A one-particle bond with moving nuclei: masses 9/2, 3 and 1 and charges 0.8, 0.8 and −1

In the 3D continuum (ħ = 1), three particles with masses 9/2, 3 and 1 and charges 0.8, 0.8 and −1 have
H = p₁²/9 + p₂²/6 + p₃²/2 + 0.64/r₁₂ − 0.8/r₁₃ − 0.8/r₂₃.
E is the bottom of the spectrum at zero total momentum.

Final and intermediate bounds are rounded outwards (lower ones down, upper ones up) unless uncertified, with their coefficients and those of P rounded in the safe direction. Gaps come from the printed bounds.

1. Trial states. Any state's mean energy bounds E from above. With R = r₁₂, take ψ² = Rⁿ exp(−r₁₃ − r₂₃ − (b − 1)R). Integrating out particle 3 leaves R the weight (3 + 3R + R²)Rⁿ⁺²e^(−bR), and a factor 1/r₁₃ replaces the bracket by 3 + 3R. Below, the integrals are in units of n!/bⁿ⁺¹. By parts, ψ = e^(−F) has ⟨pᵢ²⟩ = ⟨∇ᵢ²F⟩/2. With ⟨1/r₂₃⟩ = ⟨1/r₁₃⟩, that gives ⟨p₃²⟩ = ⟨1/r₁₃⟩ and ⟨p₁²⟩ = ⟨p₂²⟩ = ⟨2/r₁₃ + 2(b − 1)/R − n/R²⟩/4. The kinetic energy is T = (23/36)⟨1/r₁₃⟩ + (2(b − 1)⟨1/R⟩ − n⟨1/R²⟩)/14.4, and the net attraction is V = 1.6⟨1/r₁₃⟩ − 0.64⟨1/R⟩. The best dilation gives −V²/(4T). A scan up to n = 24 suggests the last of these:
n = 0, b = 1.1: the norm is 6/1.1² + 18/1.1³ + 24/1.1⁴ ≈ 34.8747, and ⟨1/r₁₃⟩ ≈ (6/1.1² + 18/1.1³)/34.8747 ≈ 0.52996 and ⟨1/R⟩ ≈ (3/1.1 + 6/1.1² + 6/1.1³)/34.8747 ≈ 0.34965.
So T ≤ 0.34345, V ≥ 0.62416 and E ≤ −0.62416²/(4·0.34345) ≤ −0.2835.
n = 2, b = 1.8: the norm is 36/1.8² + 180/1.8³ + 360/1.8⁴ ≈ 76.2689, and ⟨1/r₁₃⟩ ≈ (36/1.8² + 180/1.8³)/76.2689 ≈ 0.55036, ⟨1/R⟩ ≈ (9/1.8 + 36/1.8² + 60/1.8³)/76.2689 ≈ 0.34613 and ⟨1/R²⟩ ≈ (3 + 9/1.8 + 12/1.8²)/76.2689 ≈ 0.15345.
So T ≤ 0.36877, V ≥ 0.65905 and E ≤ −0.65905²/(4·0.36877) ≤ −0.2944.

2. Fixed nuclei, from below. Dropping p₁² and p₂² can only lower E (Brattsev and Epstein). With r₁ and r₂ for r₁₃ and r₂₃, in units of length 5/4, E is at least 0.64 times the least value of ε + 0.8/R, where ε is the lowest level of h = −∇²/2 − 1/r₁ − 1/r₂ with centres R apart. Put ξ = (r₁ + r₂)/R, η = (r₂ − r₁)/R, x = η² and ψ = (ξ + c)^σ·e^(−pξ)P(x), with σ = 2R/(2p) − 1. Then hψ/ψ + 2p²/R² = (GP/P − f)/(2r₁r₂), where y = 1/(ξ + c),
f = σ[2pc + σ + 1 − 2(p(c² − 1) + cσ)y + (σ − 1)(c² − 1)y²] and GP = (1 − x)(p²P − 2P′ − 4xP″) + 4xP′.
By Barta's inequality, P > 0 and GP ≥ P·max f prove that h is at least −2p²/R². P comes from the power series, and a polynomial is nonnegative on [0, 1] if its coefficients' running sums are.
R = 1.1, p = 0.928: σ = 2.2/1.856 − 1 ≈ 0.18534, and c = 0.92 gives f ≤ 0.5362 − 0.0103y + 0.0232y² ≤ 0.5372 for 0 < y ≤ 1/1.92. P = 1 + 0.16x has GP − 0.5372P = 0.003984 + 0.15065344x − 0.13778944x² ≥ 0. So R²ε ≥ −1.722368.
R = 2.6, p = 1.83: σ = 5.2/3.66 − 1 ≈ 0.42077, and c = 0.9 gives f ≤ 1.984 − 0.026y + 0.047y² ≤ 1.984 for 0 < y ≤ 1/1.9. P = 1 + 0.68x + 0.13x² has GP − 1.984P = 0.0049 + 0.099232x + 0.500185x² − 0.435357x³ ≥ 0. So R²ε ≥ −6.6978.
R = 5.3, p = 3.18: σ = 10.6/6.36 − 1 ≈ 0.66667, and c = 0.9 gives f ≤ 4.928 + 0.006y + 0.043y² ≤ 4.944 for 0 < y ≤ 1/1.9. P = 1 + 2.58x + 1.55x² + 0.43x³ has GP − 4.944P = 0.0084 + 0.102072x + 0.021028x² + 4.608192x³ − 4.348332x⁴ ≥ 0. So R²ε ≥ −20.2248.

3. Between those distances. R²ε is concave, since in units of R the operator R²h is linear in R. So it lies above its chords, and for U = ε + 0.8/R:
R ≤ 0.64: the united atom gives R²ε ≥ −2R², and U ≥ −0.75.
0.64 to 1.1: R²ε ≥ 0.437 − 1.964R, so U ≥ 0.437/R² − 1.164/R ≥ −0.776, with the minimum at R ≈ 0.751.
1.1 to 2.6: R²ε ≥ 1.926 − 3.317R, so U ≥ 1.926/R² − 2.517/R ≥ −0.823, with the minimum at R ≈ 1.53.
2.6 to 5.3: R²ε ≥ 6.328 − 5.01R, so U ≥ 6.328/R² − 4.21/R ≥ −0.701, with the minimum at R ≈ 3.01.
R ≥ 5.3: ε rises with R (Lieb and Simon), so U ≥ −20.2248/5.3² = −0.72.
So E ≥ −0.64·0.823 ≥ −0.5268.

Result: −0.5268 ≤ E ≤ −0.2944. The gap is 78.9% of the trial state's total binding, 0.2944. The continuum starts with the atom of particles 1 and 3, at −(9/11)·0.8²/2 = −72/275. So the system is bound by at least 0.0325, against 0.0216 from n = 0. The exact fixed-nucleus curve, which guided each R and p, would give −0.458 as the lower bound (uncertified).

Second case. Three particles with masses 9/2, 3 and 1 and charges 0.9, 0.9 and −1 have
H = p₁²/9 + p₂²/6 + p₃²/2 + 0.81/r₁₂ − 0.9/r₁₃ − 0.9/r₂₃.

1. Trial states. The kinetic energy is T = (23/36)⟨1/r₁₃⟩ + (2(b − 1)⟨1/R⟩ − n⟨1/R²⟩)/14.4, and the net attraction is V = 1.8⟨1/r₁₃⟩ − 0.81⟨1/R⟩. The best dilation gives −V²/(4T). A scan up to n = 24 suggests the last of these:
n = 0, b = 1.05: the norm is 6/1.05² + 18/1.05³ + 24/1.05⁴ ≈ 40.7361, and ⟨1/r₁₃⟩ ≈ (6/1.05² + 18/1.05³)/40.7361 ≈ 0.51530 and ⟨1/R⟩ ≈ (3/1.05 + 6/1.05² + 6/1.05³)/40.7361 ≈ 0.33097.
So T ≤ 0.33152, V ≥ 0.65945 and E ≤ −0.65945²/(4·0.33152) ≤ −0.3279.
n = 2, b = 1.7: the norm is 36/1.7² + 180/1.7³ + 360/1.7⁴ ≈ 92.1972, and ⟨1/r₁₃⟩ ≈ (36/1.7² + 180/1.7³)/92.1972 ≈ 0.53249, ⟨1/R⟩ ≈ (9/1.7 + 36/1.7² + 60/1.7³)/92.1972 ≈ 0.32499 and ⟨1/R²⟩ ≈ (3 + 9/1.7 + 12/1.7²)/92.1972 ≈ 0.13500.
So T ≤ 0.35305, V ≥ 0.69524 and E ≤ −0.69524²/(4·0.35305) ≤ −0.3422.

2. Fixed nuclei, from below. With r₁ and r₂ for r₁₃ and r₂₃, in units of length 10/9, E is at least 0.81 times the least value of ε + 0.9/R, where ε is the lowest level of h = −∇²/2 − 1/r₁ − 1/r₂ with centres R apart.
R = 1.4, p = 1.14: σ = 2.8/2.28 − 1 ≈ 0.22807, and c = 0.9 gives f ≤ 0.749 + 0.006y + 0.034y² ≤ 0.762 for 0 < y ≤ 1/1.9. P = 1 + 0.26x has GP − 0.762P = 0.0176 + 0.400176x − 0.337896x² ≥ 0. So R²ε ≥ −2.5992.
R = 2.5, p = 1.77: σ = 5/3.54 − 1 ≈ 0.41243, and c = 0.9 gives f ≤ 1.897 − 0.028y + 0.047y² ≤ 1.897 for 0 < y ≤ 1/1.9. P = 1 + 0.617x + 0.111x² has GP − 1.897P = 0.0019 − 0.0003497x + 0.4241856x² − 0.3477519x³ ≥ 0. So R²ε ≥ −6.2658.
R = 6.6, p = 3.8: σ = 13.2/7.6 − 1 ≈ 0.73684, and c = 0.9 gives f ≤ 6.320 + 0.087y + 0.037y² ≤ 6.377 for 0 < y ≤ 1/1.9. P = 1 + 4.03x + 3.51x² + 1.34x³ + 0.29x⁴ has GP − 6.377P = 0.003 + 0.11389x + 0.10793x² + 0.16002x³ + 3.86867x⁴ − 4.1876x⁵ ≥ 0. So R²ε ≥ −28.88.

3. Between those distances. R²ε is concave, since in units of R the operator R²h is linear in R. So it lies above its chords, and for U = ε + 0.9/R:
R ≤ 0.68: the united atom gives R²ε ≥ −2R², and U ≥ −0.677.
0.68 to 1.4: R²ε ≥ 0.656 − 2.326R, so U ≥ 0.656/R² − 1.426/R ≥ −0.775, with the minimum at R ≈ 0.920.
1.4 to 2.5: R²ε ≥ 2.068 − 3.334R, so U ≥ 2.068/R² − 2.434/R ≥ −0.717, with the minimum at R ≈ 1.70.
2.5 to 6.6: R²ε ≥ 7.524 − 5.516R, so U ≥ 7.524/R² − 4.616/R ≥ −0.708, with the minimum at R ≈ 3.26.
R ≥ 6.6: ε rises with R (Lieb and Simon), so U ≥ −28.88/6.6² ≥ −0.663.
So E ≥ −0.81·0.775 ≥ −0.6278.

Result: −0.6278 ≤ E ≤ −0.3422. The gap is 83.5% of the trial state's total binding, 0.3422. The continuum starts with the atom of particles 1 and 3, at −(9/11)·0.9²/2 = −729/2200. So the system is bound by at least 0.0108, which the state with n = 0 fails to prove. The exact fixed-nucleus curve would give −0.531 as the lower bound (uncertified).